The order of the levels of a Gaussian shell

In the continuum in three dimensions, H = −∇² + V(r) (ħ = 1, mass ½), with V(r) = −10e^(−(r − 2)²). A level's label starts with its number of radial nodes plus one. In what order do the lowest levels come, and how short a proof does each step have?

Bounds are rounded outwards (lower ones down, upper ones up), and each staircase's heights away from the curve that it bounds, sometimes with an extra margin. Gaps between levels come from the printed numbers.

At a fixed energy ε, the reduced radial function obeys w″ = Qw, with Q = ℓ(ℓ + 1)/r² + (V − ε). By Sturm's theorem its zeros count the sector's levels below ε, and raising Q can only remove zeros. So a staircase above Q can prove that one level is below ε, and a staircase below Q that the next is above. The table lists consecutive levels from a validated integration, with the running number of states, not counting spin. It then gives the gap to the next level, between the middles of their intervals and relative to the lower one's binding energy, a separating ε, and the fewest steps found for the two staircases, with at most 60 each and round radii.

level | E between | states | gap | ε | steps
1s | −7.213 and −7.212 | 1 | 8.1% | −6.9 | 22 + 22
1p | −6.630 and −6.629 | 4 | 16% | −6.1 | 15 + 11
1d | −5.577 and −5.576 | 9 | 25% | −4.9 | 13 + 7
1f | −4.157 and −4.156 | 16 | 41% | −3.3 | 10 + 11
2s | −2.46305 and −2.46304 | 17 | 0.18% | – | none found
1g | −2.45861 and −2.45860 | 26 | 32% | −2.1 | 21 + 26
2p | −1.670 and −1.669 | 29 | 63% | −1.1 | 21 + 21
2d | −0.6106 and −0.6105 | 34 | 7.0% | – | none found
1h | −0.5677 and −0.5676 | 45 | – | – | –

Two of these pairs of staircases are written out below. On a step of height ±k², let a be k times its length. Then y = w′/w becomes k(y + k tanh a)/(k + y tanh a) for +k², and k(y − k tan a)/(k + y tan a) for −k². w starts at zero, and the last step adds a zero if it's entered with y < −k. A wall is an infinitely high step, which starts w at zero or ends the count. Each row gives the radius where a step ends, its height (proved in interval arithmetic), a, the new y and the zeros so far. The proof itself uses unrounded a and y.

For 1p < −6.1, Q = 2/r² + 6.1 − 10e^(−(r − 2)²), and a staircase above Q must give at least one zero:
r | height | a | y | zeros
0.57 | wall | – | ∞ | 0
1 | 10.97 | 1.424 | 3.719 | 0
1.25 | 4.43 | 0.5262 | 2.556 | 0
1.4 | 1.69 | 0.1950 | 2.036 | 0
1.55 | 0.15 | 0.05809 | 1.577 | 0
1.7 | −1.23 | 0.1664 | 1.123 | 0
1.85 | −2.34 | 0.2295 | 0.6534 | 0
2.2 | −3.09 | 0.6152 | −0.4664 | 0
2.3 | −2.66 | 0.1631 | −0.7711 | 0
2.4 | −2.07 | 0.1439 | −1.062 | 0
2.55 | −0.98 | 0.1485 | −1.441 | 0
2.7 | 0.25 | 0.07500 | −1.790 | 0
2.9 | 1.89 | 0.2750 | −2.185 | 0
3.2 | 3.93 | 0.5947 | −2.734 | 0
∞ | 6.19 | – | k ≈ 2.488 | 1

For 1d > −6.1, Q = 6/r² + 6.1 − 10e^(−(r − 2)²), and a staircase below Q must give no zeros:
r | height | a | y | zeros
1.15 | 5.78 | 2.765 | 2.423 | 0
1.4 | 2.18 | 0.3691 | 1.864 | 0
1.55 | 0.43 | 0.09836 | 1.508 | 0
1.7 | −0.97 | 0.1477 | 1.109 | 0
1.85 | −1.93 | 0.2084 | 0.6974 | 0
2.35 | −2.46 | 0.7842 | −0.6008 | 0
2.5 | −1.67 | 0.1938 | −0.9404 | 0
2.65 | −0.73 | 0.1282 | −1.224 | 0
2.85 | 0.4 | 0.1265 | −1.513 | 0
3.2 | 1.98 | 0.4925 | −1.709 | 0
∞ | 4.31 | – | k ≈ 2.076 | 0

For 1f < −3.3, Q = 12/r² + 3.3 − 10e^(−(r − 2)²), and a staircase above Q must give at least one zero:
r | height | a | y | zeros
0.96 | wall | – | ∞ | 0
1.35 | 12.94 | 1.403 | 4.060 | 0
1.55 | 3.34 | 0.3655 | 2.644 | 0
1.75 | 0.13 | 0.07211 | 1.747 | 0
1.9 | −2.17 | 0.2210 | 1.118 | 0
2.35 | −3.27 | 0.8137 | −0.4807 | 0
2.55 | −2.24 | 0.2993 | −1.046 | 0
2.75 | −0.81 | 0.1800 | −1.535 | 0
3 | 0.96 | 0.2449 | −2.083 | 0
∞ | 3.91 | – | k ≈ 1.977 | 1

For 2s > −3.3, Q = 3.3 − 10e^(−(r − 2)²), and a staircase below Q must give at most one zero:
r | height | a | y | zeros
0.86 | 0.57 | 0.6493 | 1.322 | 0
1.1 | −1.15 | 0.2574 | 0.7849 | 0
1.25 | −2.4 | 0.2324 | 0.3735 | 0
1.4 | −3.68 | 0.2877 | −0.1837 | 0
1.6 | −5.23 | 0.4574 | −1.363 | 0
2.45 | −6.71 | 2.202 | 1.268 | 1
2.65 | −4.87 | 0.4414 | 0.1776 | 1
2.8 | −3.26 | 0.2708 | −0.3151 | 1
3 | −1.98 | 0.2814 | −0.7719 | 1
3.3 | −0.38 | 0.1849 | −1.159 | 1
∞ | 1.45 | – | k ≈ 1.204 | 1